A rational local energy for a quartic potential in two dimensions

(a) A particle in two dimensions has H = −∇² + V with V = r⁴/4 + r² + 4r (ħ²/2m = 1). E₀ is its lowest energy with angular momentum ℓ = 1. Bound E₀ by Barta's inequality, with a polynomial factor in the positive function, and by a trial state.
(b) As in (a), with V = 2r⁴ + r² + 4r.
(c) As in (a), with V = 4r⁴ + r² + 4r.

Bounds are rounded outwards (lower ones down, upper ones up). Gaps and percentages come from the rounded numbers as printed.

(a) Writing ψ = re^(iθ)f(r) makes f a radial function in 4 dimensions, with ∇²f = f″ + 3f′/r and weight r³.

If f > 0 and U = Hf/f, the energy of any gf is ∫f²(g′² + Ug²) with the same weight, so E₀ ≥ inf U.

Take f = φ = e^(−2r). Then
  f′/φ = −2
  ∇²f/φ = 4 − 6/r
  U = r⁴/4 + r² + 4r − 4 + 6/r
  r(U − 36/5) = r⁵/4 + r³ + 4r² − 56r/5 + 6 = r(r − 1)²(r²/4 + r/2 + 7/4) + 7(r − 37/40)² + 17/1600 ≥ 0
so E₀ ≥ 36/5 = 7.2.

Take f = (1 + 5r/2)φ with φ = e^(−5r/2). Then
  f′/φ = −25r/4
  ∇²f/φ = 125r/8 − 25
  U = (5r⁵/8 + r⁴/4 + 5r³/2 + 11r² − 93r/8 + 25)/(1 + 5r/2)
  (5r + 2)(U − 39/5) = 5r⁵/4 + r⁴/2 + 5r³ + 22r² − 249r/4 + 172/5 = r(r − 1)²(5r²/4 + 3r + 39/4) + (77/2)(r − 72/77)² + 284/385 ≥ 0
so E₀ ≥ 39/5 = 7.8.

Take f = (1 + 3r/4 + 27r²/4)φ with φ = e^(−7r/2). Then
  f′/φ = −189r²/8 + 87r/8 − 11/4
  ∇²f/φ = 1323r²/16 − 2499r/16 + 425/8 − 33/(4r)
  U = (27r⁶/16 + 3r⁵/16 + 7r⁴ + 111r³/4 − 1259r²/16 + 2563r/16 − 425/8 + 33/(4r))/(1 + 3r/4 + 27r²/4)
  r(27r² + 3r + 4)(U − 17/2) = 27r⁷/4 + 3r⁶/4 + 28r⁵ + 111r⁴ − 2177r³/4 + 2461r²/4 − 493r/2 + 33 = (r − 1/3)²[(r − 1)²(27r³/4 + 75r²/4 + 123r/2 + 643/6) + 128(r − 173/144)² + 151/81] + 41r/81 + 29/81 ≥ 0
so E₀ ≥ 17/2 = 8.5.

Upper bound. The mean energy of any trial state is at least E₀. The state f = e^(−a²r²/2) has ⟨rⁿ⁺²⟩/⟨rⁿ⟩ = (n + 4)/(2a²) and ⟨r⟩ = 3√π/(4a), and kinetic energy 2a². So ⟨H⟩ = 2a² + 3/(2a⁴) + 2/a² + 3√π/a, which has a minimum near a = 1.38, and a = 7/5 gives E₀ ≤ 98/25 + 1875/4802 + 50/49 + 15√π/7 < 9.129.

So 8.500 ≤ E₀ ≤ 9.129, a gap of 6.9% of the height above the bottom of the well. Numerically (uncertified) E₀ ≈ 9.1248. On the same scale the lower bounds 7.200, 7.800 and 8.500 miss it by 21%, 15% and 6.8%, and the upper by 0.046%.

(b) Take f = φ = e^(−2r). Then
  f′/φ = −2
  ∇²f/φ = 4 − 6/r
  U = 2r⁴ + r² + 4r − 4 + 6/r
  r(U − 8) = 2r⁵ + r³ + 4r² − 12r + 6 = (r − 4/5)²(2r³ + 16r²/5 + 75r/16 + 75/8) + 61r³/400 + 77r²/1000 ≥ 0
so E₀ ≥ 8.

Take f = (1 − 3r/4 + 35r²/4)φ with φ = e^(−17r/4). It is positive, as 35r²/4 − 3r/4 + 1 = (35/4)(r − 3/70)² + 551/560. Then
  f′/φ = −595r²/16 + 331r/16 − 5
  ∇²f/φ = 10115r²/64 − 17527r/64 + 104 − 15/r
  U = (35r⁶/2 − 3r⁵/2 + 43r⁴/4 + 137r³/4 − 10243r²/64 + 17783r/64 − 104 + 15/r)/(1 − 3r/4 + 35r²/4)
  r(35r² − 3r + 4)(U − 39/4) = 70r⁷ − 6r⁶ + 43r⁵ + 137r⁴ − 15703r³/16 + 18251r²/16 − 455r + 60 = (r − 1/3)²[r(r − 1)²(70r² + 542r/3 + 1061/3) + (18919/27)(r − 7/8)² + 293r/1296 + 17183/5184] + 20845r/11664 + 271/11664 ≥ 0
so E₀ ≥ 39/4 = 9.75.

Upper bound. The state f = e^(−a²r²/2) has ⟨rⁿ⁺²⟩/⟨rⁿ⟩ = (n + 4)/(2a²) and ⟨r⟩ = 3√π/(4a), and kinetic energy 2a². So ⟨H⟩ = 2a² + 12/a⁴ + 2/a² + 3√π/a, which has a minimum near a = 1.66, and a = 5/3 gives E₀ ≤ 50/9 + 972/625 + 18/25 + 9√π/5 < 11.022.

So 9.750 ≤ E₀ ≤ 11.022, a gap of 12% of the height above the bottom of the well. Numerically (uncertified) E₀ ≈ 11.0027. On the same scale the lower bounds 8.000 and 9.750 miss it by 27% and 11%, and the upper by 0.18%.

(c) Take f = φ = e^(−2r). Then
  f′/φ = −2
  ∇²f/φ = 4 − 6/r
  U = 4r⁴ + r² + 4r − 4 + 6/r
  r(U − 35/4) = 4r⁵ + r³ + 4r² − 51r/4 + 6 = (r − 3/4)²(4r³ + 6r² + 31r/4 + 1733/320) + (2187/320)(r − 71/108)² ≥ 0
so E₀ ≥ 35/4 = 8.75.

Take f = (1 − r/2 + 21r²/2)φ with φ = e^(−9r/2). It is positive, as 21r²/2 − r/2 + 1 = (1/16)(r − 4)² + 167r²/16. Then
  f′/φ = −189r²/4 + 93r/4 − 5
  ∇²f/φ = 1701r²/8 − 2727r/8 + 231/2 − 15/r
  U = (42r⁶ − 2r⁵ + 29r⁴/2 + 83r³/2 − 1709r²/8 + 2759r/8 − 231/2 + 15/r)/(1 − r/2 + 21r²/2)
  r(21r² − r + 2)(U − 43/4) = 84r⁷ − 4r⁶ + 29r⁵ + 83r⁴ − 653r³ + 1401r²/2 − 505r/2 + 30 = (r − 5/6)²[(r − 3/10)²(84r³ + 932r²/5 + 73000r/243 + 480) + 7301r³/6075 + 9268r²/10125] + 3101r²/1620 + 176r/243 ≥ 0
so E₀ ≥ 43/4 = 10.75.

Upper bound. The state f = e^(−a²r²/2) has ⟨rⁿ⁺²⟩/⟨rⁿ⟩ = (n + 4)/(2a²) and ⟨r⟩ = 3√π/(4a), and kinetic energy 2a². So ⟨H⟩ = 2a² + 24/a⁴ + 2/a² + 3√π/a, which has a minimum near a = 1.81, and a = 9/5 gives E₀ ≤ 162/25 + 5000/2187 + 50/81 + 5√π/3 < 12.34.

So 10.75 ≤ E₀ ≤ 12.34, a gap of 13% of the height above the bottom of the well. Numerically (uncertified) E₀ ≈ 12.301. On the same scale the lower bounds 8.75 and 10.75 miss it by 29% and 13%, and the upper by 0.32%.